A strict-correlation bound on the ground state of two electrons hopping on 5 sites of a square lattice

A finite lattice model has two spin-polarized electrons, at most one per site. The sites are A (0,0), B (0,1), C (1,1), D (2,1), E (1,2):

  A
  B C D
    E

The Coulomb pair energy 60/r is rounded to w = 60, 42, 30, 27 at squared distances r² = 1, 2, 4, 5. A neutralizing background, −(2/5)Σ_j w_ij, gives the rounded site energies v = A −62, B −77, C −89, D −64, E −68. With n_i counting the particles on site i, the Hamiltonian is Ĥ = T + Σ v_i n_i + W, where W is the total repulsion and T hops with amplitude −t = −10 along the bonds AB, BC, CD, CE. E₀ is its lowest eigenvalue.

Bounds are rounded outwards (lower ones down, upper ones up). Gaps come from the printed numbers.

The pair energies are
   B  C  D  E
A 60 42 27 27
B    60 30 42
C       60 60
D          42

Upper bounds. Without hopping, the best configuration (list of occupied sites) is BD, with repulsion 30 and site energy −141, so E₀ ≤ −111. A trial vector from diagonalizing 10 states gives E₀ ≤ −131.58, with ⟨n⟩ = A 0.45, B 0.54, C 0.54, D 0.29, E 0.18. Gaps are relative to the 20.58 that hopping gains.

Lower bounds. For any potential u, Ĥ = (T + Σ (v_i + u_i) n_i) + (W − Σ u_i n_i). The first part describes free fermions, and is at least the sum of its lowest filled levels, which are rounded down here. The second is classical, and is at least its minimum over the 10 configurations.
1. Take u = 0. The filled levels sum to −99.87 − 79.00 = −178.87. The classical minimum is 27, at AD (tied with AE). So E₀ ≥ −151.87 (gap 98.6%).
2. Take u = −v, which leaves bare hopping. The filled levels sum to −18.48 − 7.66 = −26.14. The classical minimum is 30 − 141 = −111, at BD. So E₀ ≥ −137.14 (gap 27%).
3. Take the mean field of the trial occupations, Σ_{j≠i} w_ij ⟨n_j⟩, rounded and shifted: u = (0, 8, 12, 0, 11). The filled levels sum to −89.77 − 73.18 = −162.95. The classical minimum is 27 − 11 = 16, at AE. So E₀ ≥ −146.95 (gap 75%).
4. Maximize over u, which is Kohn–Sham theory with the strictly correlated functional, and round: u = (0, 15, 28, 1, 13). The filled levels sum to −79.56 − 69.21 = −148.77. The classical minimum is 42 − 28 = 14, at AC (tied with AE, BD and BE). So E₀ ≥ −134.77 (gap 16%).

Before u is rounded, mixtures of the free ground states and of the classical minima share one density, A 0.50, B 0.50, C 0.50, D 0.39, E 0.11 (uncertified). The determinant of the filled levels is itself a trial state, with energy at most −130.2. The gap of 3.19 has two sources: the trial vector lies 0.85 above step 4's sum of levels and 2.34 above its classical minimum. Eight of the vector's likeliest configurations are
configuration | repulsion W | Σu | W − Σu above its minimum | probability
AC | 42 | 28 | 0 | 0.271
BC | 60 | 43 | 3 | 0.244
BD | 30 | 16 | 0 | 0.193
BE | 42 | 28 | 0 | 0.092
AD | 27 | 1 | 12 | 0.087
AE | 27 | 13 | 0 | 0.083
CD | 60 | 29 | 17 | 0.013
AB | 60 | 15 | 31 | 0.0098

Changing the hopping, with u optimized anew and each gap relative to that hopping's gain:
t | E₀ ≥, with u = 0 | E₀ ≥, best u | E₀ ≤ | gap
1 | −139.2 | −112.487 | −111.365 | 307%
3 | −140.4 | −117.15 | −114.53 | 74%
10 | −151.9 | −134.77 | −131.58 | 16%
30 | −200.5 | −186.64 | −183.31 | 4.6%
100 | −382.0 | −369.39 | −365.98 | 1.3%